30 spins with all-to-all anisotropic exchange: bounds from sums of squares

30 spins ½ in a fully symmetric state have antiferromagnetic couplings along x and antiferromagnetic ones along y, in a field (0, 0, 30). On the 31 states of S = 15, with [S_x, S_y] = iS_z,
H = 2 S_x² + S_y² − 30 S_z.
Bound the lowest eigenvalue E.

Bounds are rounded outwards (lower ones down, upper ones up). Gaps and percentages come from the printed numbers, unless stated otherwise.

A coherent state along the unit vector n has ⟨S_x²⟩ = 217.5 n_x² + 7.5, so ⟨H⟩ = 435 n_x² + 217.5 n_y² − 450 n_z + 22.5. At n = (0, 0, 1), E ≤ −427.500. At the unrounded minimum the curvatures of ⟨H⟩/S are 59.00 and 88.00, so harmonic fluctuations would lower its −427.5000 by (√88.00 − √59.00)²/4, to −428.2222 (uncertified). With m the projection on the unrounded best n, the states m = 14 and 13 lie 73.5 and 144 above m = 15, and |⟨15|H|13⟩| ≈ 10.4. Mixing m ≥ 13 gives E ≤ −428.2512, m ≥ 11 gives E ≤ −428.2620 and m ≥ 7 gives E ≤ −428.2621.

Berezin–Lieb. H is an integral over coherent-state projectors, which resolve the identity, of a function found by S_x → 16 n_x and S_x² → 16·16.5 n_x² − 8. So E is at least that function's minimum on the sphere. The function is 528 n_x² + 264 n_y² − 480 n_z − 24. Adding 240.24 (n² − 1) and completing squares, E ≥ −24 − 240.24 − 240²/240.24 ≥ −504.001.

Real squares. Adding 0.97 times the Casimir S_x² + S_y² + S_z² = 240 gives H + 232.8 = 2.97 S_x² + 1.97 S_y² + 0.97 S_z² − 30 S_z. Completing each square, E ≥ −232.8 − 15²/0.97 ≥ −464.759. Equality would need the sharp values S_x = 0, S_y = 0 and S_z ≈ 15.5, against ΔS_x ΔS_y ≥ |⟨S_z⟩|/2 ≈ 7.75.

Complex squares are positive too, and bring in the commutators:
A = 2.9216 S_x + 2.3694 iS_y, A†A = 8.53574656 S_x² + 5.61405636 S_y² − 6.92243904 S_z,
B = 0.9216 S_z − 13.8153, B†B = 0.84934656 S_z² − 25.46436096 S_z + 190.86251409.
With 0.9216 times the Casimir,
H + 221.184 = 2.9216 S_x² + 1.9216 S_y² + 0.9216 S_z² − 30 S_z = A†A/2.9216 + B†B/0.9216 + r S_y² − 13.8153²/0.9216,
where r = 1.9216 − 2.3694²/2.9216 ≈ 3.1×10⁻⁵ > 0. So E ≥ −221.184 − 13.8153²/0.9216 ≥ −428.284.

Diagonalization gives E ≤ −428.262140, which is about 0.762 below the best coherent state's −427.5000. Gaps are shares of that 0.762. The ground state's unrounded moments give ⟨A†A/2.9216⟩ ≈ 0.00058, ⟨B†B/0.9216⟩ ≈ 0.020 and ⟨r S_y²⟩ ≈ 0.00028. The harmonic estimate is too high by 5.2%. The best sums of squares of polynomials of degree d in the spin give these bounds, beside the (uncertified) moments of their dual solutions. Each row has its own certificate, which isn't printed, so d = 1 can beat the rounded squares above.
d | operators | E ≥ | gap | ⟨S_x²⟩ | ⟨S_y²⟩ | ⟨S_z²⟩ | ⟨S_z⟩ | time
1 | 4 | −428.282796 | 2.7% | 6.08 | 9.24 | 224.68 | 14.99 | 20 ms
2 | 9 | −428.262141 | 0.00013% | 6.11 | 9.19 | 224.70 | 14.99 | 60 ms
exact | – | −428.262141 | – | 6.11 | 9.19 | 224.70 | 14.99 | –

For other spins, with the linear terms multiplied by S/15, the energy, that scale and each method's gap are below. The row S = 15 uses the figures above, and the others unrounded ones.
S | E ≤ | scale | Berezin–Lieb | real squares | d = 1 | d = 2
7/2 | −19.431 | 0.182 | 10343% | 4589% | 11% | ≤0.01%
15/2 | −101.633 | 0.383 | 10070% | 4728% | 5.3% | ≤0.01%
15 | −428.262 | 0.762 | 9939% | 4790% | 2.7% | 0.00013%
30 | −1756.519 | 1.52 | 9869% | 4820% | 1.4% | ≤0.01%
60 | −7113.034 | 3.03 | 9834% | 4835% | 0.69% | ≤0.01%